The order of the low levels of CHeH⁷⁺ (line, R = 0.8 bohr)

Two electrons move in the continuum around fixed nuclei: C, He and H lie on a line in that order, with spacing R, where R = 0.8. In atomic units Ĥ = h₁ + h₂ + 1/r₁₂, with h = −∇²/2 − 6/r_C − 2/r_He − 1/r_H. Energies omit the nuclear repulsion, 2/0.8 + 12/0.8 + 6/1.6 = 21.25. The point group is C∞v, of whose rotations about the z axis only multiples of 45° are used to sort the states. Levels are numbered 1¹Σ⁺, 2¹Σ⁺, … in each sector. How much of their order can be proved?

Bounds are rounded outwards (lower ones down, upper ones up). Gaps come from the printed numbers.

The states of h below −3.14 are counted by the eigenvalues above 1 of its Birman–Schwinger kernel. Expanding that in 1518 Sturmians, with a bound on the rest, shows that eigenvalue number 15 is at most 0.974, so there are only 14: 6×σ + 3×π + δ. Gaussian orbitals |i⟩ approximate those, and 7×σ + 3×π + δ more allow for correlation. Bounds on their residuals prove h ≥ Σ eᵢ|i⟩⟨i| − 3.14(1 − P), where P projects on all 29. These are the main ones used below, with their radius about the centre of charge, their mean inverse distance from each kind of centre (which shows where they sit) and their e:

orbital | √⟨r²⟩ | ⟨1/r_C⟩ | ⟨1/r_He⟩ | ⟨1/r_H⟩ | e
1σ | 0.449 | 5.98 | 1.28 | 0.63 | −21.155
2σ | 0.668 | 1.55 | 2.65 | 1.09 | −9.674
1π | 0.852 | 1.59 | 1.13 | 0.65 | −7.218
3σ | 1.13 | 1.59 | 0.80 | 0.51 | −6.512
4σ | 1.2 | 1.09 | 1.27 | 1.61 | −5.413
2π | 1.3 | 0.91 | 0.99 | 0.82 | −4.395
5σ | 1.5 | 0.85 | 1.12 | 0.70 | −4.355

Without repulsion a configuration has its bare energy, the sum of its e. A state with an electron outside P is only known to lie above −21.155 − 3.14 = −24.295, a ceiling on every bound from these orbitals. Bazley's projection restores part of the repulsion: by Cauchy–Schwarz, 1/r₁₂ is at least the operator that is (Q r₁₂ Q)⁻¹ on a set Q of configurations and 0 elsewhere, so that replacement lowers every level. Here Q holds all 841 products, and the true Ĥ in the same space gives upper bounds (13 s). Each gap is relative to the level's distance below the one-electron ion at −21.151.

level | leading configuration (uncertified) | its bare energy | lower | upper | gap
1¹Σ⁺ | (1σ)² 99% | −21.155 − 21.155 = −42.310 | −38.995 | −38.715 | 1.6%
1³Σ⁺ | 1σ 2σ 99% | −21.155 − 9.674 = −30.829 | −29.564 | −29.546 | 0.21%
2¹Σ⁺ | 1σ 2σ 98% | −21.155 − 9.674 = −30.829 | −29.392 | −29.335 | 0.70%
1³Π | 1σ 1π 98% | −21.155 − 7.218 = −28.373 | −27.022 | −26.998 | 0.41%
1¹Π | 1σ 1π 96% | −21.155 − 7.218 = −28.373 | −26.887 | −26.834 | 0.93%
2³Σ⁺ | 1σ 3σ 98% | −21.155 − 6.512 = −27.667 | −26.457 | −26.441 | 0.30%
3¹Σ⁺ | 1σ 3σ 96% | −21.155 − 6.512 = −27.667 | −26.296 | −26.245 | 1.0%
3³Σ⁺ | 1σ 4σ 97% | −21.155 − 5.413 = −26.568 | −25.684 | −25.642 | 0.94%
4¹Σ⁺ | 1σ 4σ 96% | −21.155 − 5.413 = −26.568 | −25.598 | −25.522 | 1.7%
4³Σ⁺ | 1σ 5σ 98% | −21.155 − 4.355 = −25.510 | −24.726 | −24.682 | 1.2%
2³Π | 1σ 2π 99% | −21.155 − 4.395 = −25.550 | −24.720 | −24.670 | 1.4%
5¹Σ⁺ | 1σ 5σ 97% | −21.155 − 4.355 = −25.510 | −24.710 | −24.660 | 1.4%
2¹Π | 1σ 2π 98% | −21.155 − 4.395 = −25.550 | −24.695 | −24.630 | 1.9%

The same calculation puts every other level at −24.295 or above, so exactly 5·1 + 2·2 + 4·3 + 2·6 = 33 states lie lower, counting each level's spin and spatial degeneracy. The proved order is 1¹Σ⁺ < 1³Σ⁺ < 2¹Σ⁺ < 1³Π < 1¹Π < 2³Σ⁺ < 3¹Σ⁺ < 3³Σ⁺ < 4¹Σ⁺ < {4³Σ⁺, 2³Π, 5¹Σ⁺, 2¹Π}, with overlapping enclosures in braces.

Separate Temple–Lehmann bounds with correlated Gaussians narrow 1¹Σ⁺ to [−38.7257868, −38.7257580], 1³Σ⁺ to [−29.547922, −29.547690] and 1³Π to [−27.002078, −27.001385].

Where one configuration makes up at least half of both a triplet and a singlet of the same symmetry, the best of these enclosures test Hund's rule. The means are those of the pure configuration in each spin:

configuration | levels | ⟨r₁₂⟩ | ⟨1/r₁₂⟩ | singlet − triplet | lower level
1σ 2σ | 1³Σ⁺, 2¹Σ⁺ | 0.884, 0.844 | 1.31, 1.56 | [0.155690, 0.212922] | triplet
1σ 1π | 1³Π, 1¹Π | 0.840, 0.789 | 1.43, 1.66 | [0.114385, 0.168078] | triplet
1σ 3σ | 2³Σ⁺, 3¹Σ⁺ | 0.941, 0.914 | 1.27, 1.53 | [0.145, 0.212] | triplet
1σ 4σ | 3³Σ⁺, 4¹Σ⁺ | 1.36, 1.34 | 0.943, 1.08 | [0.044, 0.162] | triplet
1σ 5σ | 4³Σ⁺, 5¹Σ⁺ | 1.48, 1.48 | 0.820, 0.843 | [−0.028, 0.066] | undecided
1σ 2π | 2³Π, 2¹Π | 1.37, 1.36 | 0.883, 0.925 | [−0.025, 0.090] | undecided